Critical couplings of the tail 1/r³ + 1/r⁴ outside a hard core in four dimensions, from Birman–Schwinger traces

In the continuum in four dimensions, H = −∇² − g v(r) (ħ = 1, mass ½), with v(r) = 1/r³ + 1/r⁴ outside a hard core at r = 1, where the wavefunction vanishes. Bound states with ℓ = 0 appear at couplings g₁ < g₂ < …. Bound the first two from the sums Tₙ = Σⱼ gⱼ⁻ⁿ, then repeat for ℓ = 1 and for ℓ = 2.

Bounds are rounded outwards (lower ones down, upper ones up). Percentages come from the printed numbers.

At zero energy the decaying radial function is f/r², with f″ − f′/r = −g v f and f(∞) = 1. It fits the core when the Jost function D(g) = f(1) vanishes. In f = Σ(−g)ⁿfₙ, with f₀ = 1, the step from v fₙ to fₙ₊₁ turns r^(−p) into r^(2−p)/((p − 2)p). With D = Σ(−g)ⁿdₙ:

v f₀ = 1/r³ + 1/r⁴
f₁ = 1/(3r) + 1/(8r²)
d₁ = 1/3 + 1/8 = 11/24 ≈ 0.4583333
v f₁ = 1/(3r⁴) + 11/(24r⁵) + 1/(8r⁶)
f₂ = 1/(24r²) + 11/(360r³) + 1/(192r⁴)
d₂ = 1/24 + 11/360 + 1/192 = 223/2880 ≈ 0.07743056
v f₂ = 1/(24r⁵) + 13/(180r⁶) + 103/(2880r⁷) + 1/(192r⁸)
f₃ = 1/(360r³) + 13/(4320r⁴) + 103/(100800r⁵) + 1/(9216r⁶)
d₃ = 1/360 + 13/4320 + 103/100800 + 1/9216 = 33469/4838400 ≈ 0.006917369
d₄ = 23143/60211200, d₅ ≈ 0.00001460061, d₆ ≈ 4.035980×10⁻⁷

Decimals are shown rounded, and later steps use unrounded values. D is the determinant Π(1 − g/gⱼ) of a positive kernel, so T₁ = d₁, T₂ = d₁T₁ − 2d₂, and so on by Newton's identities:

T₂ = 121/576 − 223/1440 = 53/960 ≈ 0.05520833
T₃ = 583/23040 − 2453/69120 + 33469/1612800 = 51127/4838400 ≈ 0.01056692
T₄ = 562397/116121600 − 11819/2764800 + 368159/116121600 − 23143/15052800 = 223673/101606400 ≈ 0.002201367
T₅ ≈ 0.0004694901, T₆ ≈ 0.0001008754

Positivity means Tₙ^(−1/n) < g₁ < Tₙ₋₁/Tₙ. By Bonferroni's inequalities, the first zero of D cut off at order n is a lower bound for odd n and an upper one for even n. A validated node count gives 4.63642 < g₁ < 4.63643, and brackets give each printed bound's relative error, from the middle of that interval.

n | Tₙ^(−1/n) | Tₙ₋₁/Tₙ | zero at order n
1 | 2.18 (53%) | none | 2.18 (53%)
2 | 4.25 (8.3%) | 8.31 (79%) | none
3 | 4.557 (1.7%) | 5.23 (13%) | 3.78 (18%)
4 | 4.616 (0.44%) | 4.81 (3.7%) | none
5 | 4.6309 (0.12%) | 4.689 (1.1%) | 4.582 (1.2%)
6 | 4.6348 (0.035%) | 4.655 (0.40%) | 4.6424 (0.13%)

Four traces also define a 2×2 Ritz problem, (T₁ − gT₂)(T₃ − gT₄) = (T₂ − gT₃)², or g² − 43.10104g + 181.8129 = 0. Its roots G₁ ≈ 4.73945 and G₂ ≈ 38.362 give g₁ ≤ 4.74, 1.7 times closer than T₃/T₄, and g₂ ≤ 38.4. Taking G₂⁻⁴ ≈ 4.62×10⁻⁷ out of T₄ raises that trace's bound from 4.61664 to g₁ ≥ 4.61689, which removes 1.3% of its error. Taking G₁⁻² ≈ 0.044519 out of T₂ gives g₂ ≥ 9.6, which is 26% below the node count's g₂ ≈ 13.057.

For ℓ = 1, the divisor is (p − 2)(p + 2):
v f₀ = 1/r³ + 1/r⁴
f₁ = 1/(5r) + 1/(12r²)
d₁ = 1/5 + 1/12 = 17/60 ≈ 0.2833333
v f₁ = 1/(5r⁴) + 17/(60r⁵) + 1/(12r⁶)
f₂ = 1/(60r²) + 17/(1260r³) + 1/(384r⁴)
d₂ = 1/60 + 17/1260 + 1/384 = 1321/40320 ≈ 0.03276290
v f₂ = 1/(60r⁵) + 19/(630r⁶) + 649/(40320r⁷) + 1/(384r⁸)
f₃ = 1/(1260r³) + 19/(20160r⁴) + 649/(1814400r⁵) + 1/(23040r⁶)
d₃ = 1/1260 + 19/20160 + 649/1814400 + 1/23040 = 15511/7257600 ≈ 0.002137208
d₄ ≈ 0.00009071223
T₂ = 289/3600 − 1321/20160 = 1487/100800 ≈ 0.01475198
T₃ = 25279/6048000 − 22457/2419200 + 15511/2419200 = 1319/1008000 ≈ 0.001308532
T₄ ≈ 0.00037075066 − 0.00048331773 + 0.00060554224 − 0.00036284894 ≈ 0.0001301262
Then g² − 84.70901g + 738.4556 = 0, so 9.363 ≤ g₁ ≤ 9.87 and, from T₃, 15.5 ≤ g₂ ≤ 74.9.

For ℓ = 2, the divisor is (p − 2)(p + 4):
v f₀ = 1/r³ + 1/r⁴
f₁ = 1/(7r) + 1/(16r²)
d₁ = 1/7 + 1/16 = 23/112 ≈ 0.2053571
v f₁ = 1/(7r⁴) + 23/(112r⁵) + 1/(16r⁶)
f₂ = 1/(112r²) + 23/(3024r³) + 1/(640r⁴)
d₂ = 1/112 + 23/3024 + 1/640 = 2189/120960 ≈ 0.01809689
v f₂ = 1/(112r⁵) + 25/(1512r⁶) + 1109/(120960r⁷) + 1/(640r⁸)
f₃ = 1/(3024r³) + 5/(12096r⁴) + 1109/(6652800r⁵) + 1/(46080r⁶)
d₃ = 1/3024 + 5/12096 + 1109/6652800 + 1/46080 = 49627/53222400 ≈ 0.0009324457
d₄ ≈ 0.00003211575
T₂ = 529/12544 − 2189/60480 = 10123/1693440 ≈ 0.005977773
T₃ = 232829/189665280 − 50347/13547520 + 49627/17740800 ≈ 0.0003085897
T₄ ≈ 0.00006337109 − 0.0001081791 + 0.0001914844 − 0.0001284630 ≈ 0.00001821339
Then g² − 138.8908g + 2025.020 = 0, so 15.30 ≤ g₁ ≤ 16.56 and, from T₃, 22.4 ≤ g₂ ≤ 122.4.

In these two cases node counts give g₁ ≈ 9.4593 and 15.573, and g₂ ≈ 21.603 and 31.499, so g₂/g₁ goes from 2.82 to 2.28 and 2.02. Bargmann's 1/T₁ now falls short of g₁ by 63% and 69%, and T₂^(−1/2) by 13% and 17%. These intervals don't order the second ℓ = 0 level and the first ℓ = 2 level, which the node count puts at g ≈ 13.057 and 15.573.